Order of two Bloch levels at M in a hexagonal lattice with space group P3̄m1

A particle in the infinite continuum has H = −∇² + V, with

V = 0.1 C₁ + 0.05 C₂
C₁ = cos z
C₂ = cos(x + z) + cos(y − z) + cos(x − y − z)

The coordinates are the phases bᵢ·r of the cell's reciprocal basis, so ∇² = ∂x² + ∂x∂y + ∂y² + 0.5∂z², with energies in units of ħ²b₁²/2m. Reciprocal vectors G = (h, j, l) have integer entries, and |G|² = h² + hj + j² + 0.5l².

At Bloch vector k = (1/2, 0, 0), sector A is even under (x, y, z) → (−x, −y, −z) and (x, x − y, z). Sector B is odd under (−x, −x + y, −z) and (−x, −y, −z). Bound their lowest levels, E_A and E_B, and Δ = E_B − E_A.

Bounds are rounded outwards (lower ones down, upper ones up). Percentages, and bounds on Δ for this V, come from the printed numbers.

Term by term, V ≥ v = −(0.1×1 + 0.05×3) = −0.25.

Sector A has symmetrized waves of kinetic energy 0.25, 0.75, 0.75, …, of which ten are needed.

function | kinetic energy t | mean square
f₁ = cos(x/2) | 0.25 | 1/2
f₂ = cos(x/2 + z) | 0.75 | 1/2
f₃ = cos(x/2 − z) | 0.75 | 1/2
f₄ = cos(x/2 − y) cos z | 1.25 | 1/4
f₅ = cos(3x/2 − y) + cos(x/2 + y) | 1.75 | 1
f₆ = cos(3x/2 − y − z) + cos(x/2 + y − z) | 2.25 | 1
f₇ = cos(x/2 + 2z) | 2.25 | 1/2
f₈ = cos(3x/2 + z) | 2.75 | 1/2
f₉ = cos(x/2 − y) cos 2z | 2.75 | 1/4
f₁₀ = cos(3x/2 + 2z) | 4.25 | 1/2

C₁f₁ = (1/2) f₂ + (1/2) f₃
C₂f₁ = (1/2) f₂ + f₄ + (1/2) f₆ + (1/2) f₈
Vf₁ = 0.075 f₂ + 0.05 f₃ + 0.05 f₄ + 0.025 f₆ + 0.025 f₈
C₁f₂ = (1/2) f₁ + (1/2) f₇
C₂f₂ = (1/2) f₁ + (1/2) f₅ + f₉ + (1/2) f₁₀
Vf₂ = 0.075 f₁ + 0.025 f₅ + 0.05 f₇ + 0.05 f₉ + 0.025 f₁₀

So f₁ has energy θ = 0.25, and squared couplings (after normalization) w₂ = 0.075² = 0.005625, w₃ = 0.05² = 0.0025, w₄ = 0.05²/2 = 0.00125, w₆ = 0.025²×2 = 0.00125 and w₈ = 0.025² = 0.000625. Orthogonal to f₁ and f₂, H ≥ t + v ≥ 0.75 − 0.25 = 0.5. So E = 0.2274 is a lower bound if the Schur complement of H − E on f₁ and f₂ is nonnegative. Each other function lowers that by at most the product of its couplings over t + v − E, which leaves 1/2 × [[a, b], [b, c]], with
a = 0.0226 − 0.0025/0.2726 − 0.00125/0.7726 − 0.00125/1.7726 − 0.000625/2.2726 ≥ 0.01083
c = 0.5226 − 0.00125/1.2726 − 0.0025/1.7726 − 0.00125/2.2726 − 0.000625/3.7726 ≥ 0.51949
b = 0.075
As a > 0 and ac ≥ b², E_A ≥ 0.2274. From above, f₁ + u f₂ has energy (0.25 + 0.15 u + 0.75 u²)/(1 + u²), and u = −0.15 gives E_A ≤ 0.2390.

Sector B starts at t = 0.25, 0.75, 0.75, …, of which ten are needed.

function | t | mean square
g₁ = sin(x/2) | 0.25 | 1/2
g₂ = sin(x/2 + z) | 0.75 | 1/2
g₃ = sin(x/2 − z) | 0.75 | 1/2
g₄ = cos(x/2 − y) sin z | 1.25 | 1/4
g₅ = sin(3x/2) | 2.25 | 1/2
g₆ = sin(3x/2 − y − z) + sin(x/2 + y − z) | 2.25 | 1
g₇ = sin(x/2 + 2z) | 2.25 | 1/2
g₈ = sin(x/2 − 2z) | 2.25 | 1/2
g₉ = sin(3x/2 + z) | 2.75 | 1/2
g₁₀ = sin(3x/2 − y − 2z) + sin(x/2 + y − 2z) | 3.75 | 1

C₁g₁ = (1/2) g₂ + (1/2) g₃
C₂g₁ = −(1/2) g₂ + g₄ + (1/2) g₆ + (1/2) g₉
Vg₁ = 0.025 g₂ + 0.05 g₃ + 0.05 g₄ + 0.025 g₆ + 0.025 g₉
C₁g₃ = (1/2) g₁ + (1/2) g₈
C₂g₃ = (1/2) g₅ − (1/2) g₇ + (1/2) g₁₀
Vg₃ = 0.05 g₁ + 0.025 g₅ − 0.025 g₇ + 0.05 g₈ + 0.025 g₁₀

Here θ = 0.25, and w₂ = 0.025² = 0.000625, w₃ = 0.05² = 0.0025, w₄ = 0.05²/2 = 0.00125, w₆ = 0.025²×2 = 0.00125 and w₉ = 0.025² = 0.000625. Keeping g₁ and g₃, with E = 0.24 below 0.75 − 0.25:
a = 0.01 − 0.000625/0.26 − 0.00125/0.76 − 0.00125/1.76 − 0.000625/2.26 ≥ 0.00496
c = 0.51 − 0.00375/1.76 − 0.00125/3.26 ≥ 0.50748
b = 0.05
As a > 0 and ac ≥ b², E_B ≥ 0.24. From above, g₁ + u g₃ has energy (0.25 + 0.1 u + 0.75 u²)/(1 + u²), and u = −0.099 gives E_B ≤ 0.2451.

So far 0.001 ≤ Δ ≤ 0.0177, which already puts A lower. Now let P project on a sector's n functions of least kinetic energy, listed above or not. Ritz's upper bound ignores the rest. Schur's lower bound keeps the couplings to them, but lowers V to −0.25 among them. Aronszajn's lowers W = V + 0.25 ≥ 0 to WP(PWP)⁻¹PW, and also bounds the second level, which Temple's inequality needs.

sector | n | Ritz (upper) | Schur | Aronszajn | Temple | (upper − best lower)/splitting | time
A | 1 | 0.250 | 0.218 | 0.221 | 0.204 | 298% | 6 ms
A | 4 | 0.2343 | 0.2314 | 0.2315 | 0.2270 | 29% | 15 ms
A | 11 | 0.23226 | 0.23195 | 0.23195 | 0.23075 | 3.2% | 19 ms
A | 30 | 0.23198048 | 0.23198042 | 0.23198042 | 0.23197971 | 0.00062% | 18 ms
B | 1 | 0.250 | 0.235 | 0.236 | 0.224 | 144% | 6 ms
B | 3 | 0.2439 | 0.2411 | 0.2412 | 0.2375 | 28% | 16 ms
B | 10 | 0.24198 | 0.24168 | 0.24169 | 0.24067 | 3.0% | 8 ms
B | 23 | 0.24171620 | 0.24171599 | 0.24171599 | 0.24171411 | 0.0022% | 28 ms
B | 52 | 0.24171601 | 0.24171600 | 0.24171600 | 0.24171600 | 0.00010% | 29 ms

Hence 0.00973552 ≤ Δ ≤ 0.00973559, and A is lower. Among all the levels at this k (uncertified), E_A is band 1 and E_B is band 2.

First-order perturbation theory gives Δ = 0, missing the splitting. Second order gives 0.25 − 0.008125/0.5 − 0.00125/1 − 0.00125/2 − 0.000625/2.5 ≈ 0.231625 for A, which is provably too low, by about 3.7% of |Δ|. For B it gives 0.25 − 0.003125/0.5 − 0.00125/1 − 0.00125/2 − 0.000625/2.5 ≈ 0.241625, which is provably too low, by about 0.93% of |Δ|.

By Hellmann–Feynman, ⟨C⟩ is a level's slope in that term's amplitude. Every term has mean 0 in f₁ and g₁. The means in the converged states are uncertified.

term | mean in state A | in state B
C₁ | −0.24 | −0.15
C₂ | −0.23 | −0.04

Removing any one term leaves a proved |Δ| ≤ 0.000001.